The best order of 8 unequal line charges in a linear harmonic trap

8 classical particles move on the x axis: 6 of kind A (charge q = 3, trap energy 1.5x²), 1 of kind B (charge q = 4, trap energy 2x²) and 1 of kind C (charge q = 9, trap energy 4.5x²). A pair at distance r adds −qq′ ln r. Find the order in the ground state, and enclose its energy E₀.

Bounds, including the cost of other orders, are rounded outwards (lower ones down, upper ones up), and the closest rival's energy down and its slack up. Percentages come from the printed bounds.

Clusters first. Write each trap energy as kx²/2. The k total 31, so Lagrange's identity bounds the trap energy below by Σ_pairs kk′r²/62, and each pair can be minimized alone.
pair | number | energy | best r | minimum
AA | 15 | (9/62)r² − 9 ln r | 5.568 | −10.9529
AB | 6 | (6/31)r² − 12 ln r | 5.568 | −14.6039
AC | 6 | (27/62)r² − 27 ln r | 5.568 | −32.8588
BC | 1 | (18/31)r² − 36 ln r | 5.568 | −43.8118
So E₀ ≥ −492.89. The sum of a triple's three such pair energies has the minimum (certified as below) AAA −29.740 (×20), ABA −36.535 (×15), ACA −71.674 (×15), ACB −84.932 (×6). Each pair lies in 6 triples, and dividing the total by 6 gives E₀ ≥ −454.59. The 70 clusters of 4, divided by 15, give −426.96. The 56 clusters of 5, divided by 20, give −407.98.

In a fixed order each pair energy is convex in x′ − x, so it lies above its tangent at trial positions, a constant force qq′/r. The particles then decouple. With G the net force on one from the others, minimizing kx²/2 − Gx gives E ≥ E_trial − Σ (kx − G)²/(2k) for that whole order. Take AAABCAAA at −6.023, −4.447, −3.076, −1.599, 0.76, 2.996, 4.406, 5.997. For each later particle, a row gives the distance, the pair energy and the force on that particle.
A₁ | 1.576, −4.0940099, 5.7107 | 2.947, −9.7270893, 3.054 | 4.424, −17.8445312, 2.7125 | 6.783, −51.689326, 3.9805 | 9.019, −19.7940012, 0.9979 | 10.429, −21.1013135, 0.863 | 12.02, −22.3791474, 0.7488
A₂ | 1.371, −2.8398636, 6.5646 | 2.848, −12.5594039, 4.2135 | 5.207, −44.5501046, 5.1853 | 7.443, −18.0654659, 1.2092 | 8.853, −19.6268075, 1.0166 | 10.444, −21.1142489, 0.8617
A₃ | 1.477, −4.680156, 8.1246 | 3.836, −36.2996142, 7.0386 | 6.072, −16.2331924, 1.4822 | 7.482, −18.1125012, 1.2029 | 9.073, −19.8477267, 0.992
B₄ | 2.359, −30.8965608, 15.2607 | 4.595, −18.2996251, 2.6115 | 6.005, −21.5111095, 1.9983 | 7.596, −24.3314615, 1.5798
C₅ | 2.236, −21.726591, 12.0751 | 3.646, −34.9280283, 7.4054 | 5.237, −44.705218, 5.1556
A₆ | 1.41, −3.0923073, 6.383 | 3.001, −9.8905101, 2.999
A₇ | 1.591, −4.1792647, 5.6568
particle | G | kx | slack
A₁ | −18.0674 | −18.069 | 4.27×10⁻⁷
A₂ | −13.3402 | −13.341 | 1.07×10⁻⁷
A₃ | −9.2217 | −9.228 | 6.62×10⁻⁶
B₄ | −6.3997 | −6.396 | 1.71×10⁻⁶
C₅ | 6.829 | 6.84 | 6.72×10⁻⁶
A₆ | 8.9939 | 8.988 | 5.80×10⁻⁶
A₇ | 13.2124 | 13.218 | 5.23×10⁻⁶
A₈ | 17.9937 | 17.991 | 1.22×10⁻⁶
The rows' pair energies sum to −146.6294185 − 118.7558944 − 95.1731905 − 95.0387569 − 101.3598373 − 12.9828174 − 4.1792647, and the trap adds 202.5132645. The minimum for AAABCAAA is therefore in [−371.605944, −371.605915].

trial for AAABCAAA | lower | upper | gap/(Σ_pairs qq′)
equal spacing 1.7 from −6.05, matched to the equilibrium | −398 | −364 | 8.4%
equilibrium rounded to 0.1 | −371.81 | −371.55 | 0.064%
equilibrium rounded to 0.01 | −371.6070 | −371.6055 | 0.00037%
equilibrium rounded to 0.001 | −371.605944 | −371.605915 | 7.2×10⁻⁶%
Here Σ_pairs qq′ = 405. Measured from the final upper bound, the cluster bounds leave 30%, 20%, 14% and 9.0%.

The closest rival, AAAACBAA, taken at −6.023, −4.448, −3.081, −1.774, 0.394, 2.811, 4.399, 5.996, has the unbalanced forces −0.0009, 0.0004, −0.0013, 0.0045, 0.0057, −0.0084, 0.0077, −0.0047, so it can't go below its energy less its slack, −371.605390 − 0.000029 = −371.605419. Certifying all 28 orders (up to reflection) at their equilibria, in interval arithmetic, took 0.05 s. The table has the lowest 14 and the highest two.
rank | order | spacings | E, at least
1 | AAABCAAA | 1.58, 1.37, 1.48, 2.36, 2.24, 1.41, 1.59 | −371.6059210
2 | AAAACBAA | 1.58, 1.37, 1.31, 2.17, 2.42, 1.59, 1.60 | −371.605395
3 | AAACABAA | 1.59, 1.41, 2.23, 2.17, 1.48, 1.55, 1.58 | −371.59927
4 | AAAACABA | 1.57, 1.37, 1.31, 2.17, 2.22, 1.57, 1.80 | −371.5118
5 | AAACAABA | 1.59, 1.41, 2.23, 2.16, 1.30, 1.53, 1.79 | −371.444
6 | AAAACAAB | 1.57, 1.37, 1.31, 2.16, 2.21, 1.38, 1.72 | −371.157
7 | AAACAAAB | 1.59, 1.41, 2.23, 2.16, 1.29, 1.34, 1.71 | −371.073
8 | AAABACAA | 1.57, 1.36, 1.44, 1.43, 2.17, 2.38, 1.64 | −370.991
9 | AAAABCAA | 1.57, 1.35, 1.27, 1.42, 2.35, 2.38, 1.64 | −370.943
10 | AAAAACBA | 1.57, 1.35, 1.27, 1.26, 2.15, 2.55, 1.84 | −370.932
11 | AABAACAA | 1.58, 1.54, 1.43, 1.26, 2.16, 2.38, 1.64 | −370.922
12 | AACAAABA | 1.64, 2.38, 2.15, 1.25, 1.26, 1.51, 1.78 | −370.750
13 | AAAAACAB | 1.57, 1.35, 1.27, 1.26, 2.15, 2.33, 1.77 | −370.639
14 | AACAAAAB | 1.64, 2.38, 2.15, 1.25, 1.25, 1.32, 1.70 | −370.38
27 | ABAAAAAC | 1.77, 1.50, 1.24, 1.20, 1.20, 1.26, 2.31 | −366.37
28 | BAAAAAAC | 1.69, 1.31, 1.23, 1.20, 1.20, 1.26, 2.31 | −365.99
The first equilibrium's energy is at most −371.6059209. So −371.6059210 ≤ E₀ ≤ −371.6059209, and the ground state is AAABCAAA. Any inequivalent order costs at least 0.00052 more, about 0.00013% of Σ_pairs qq′.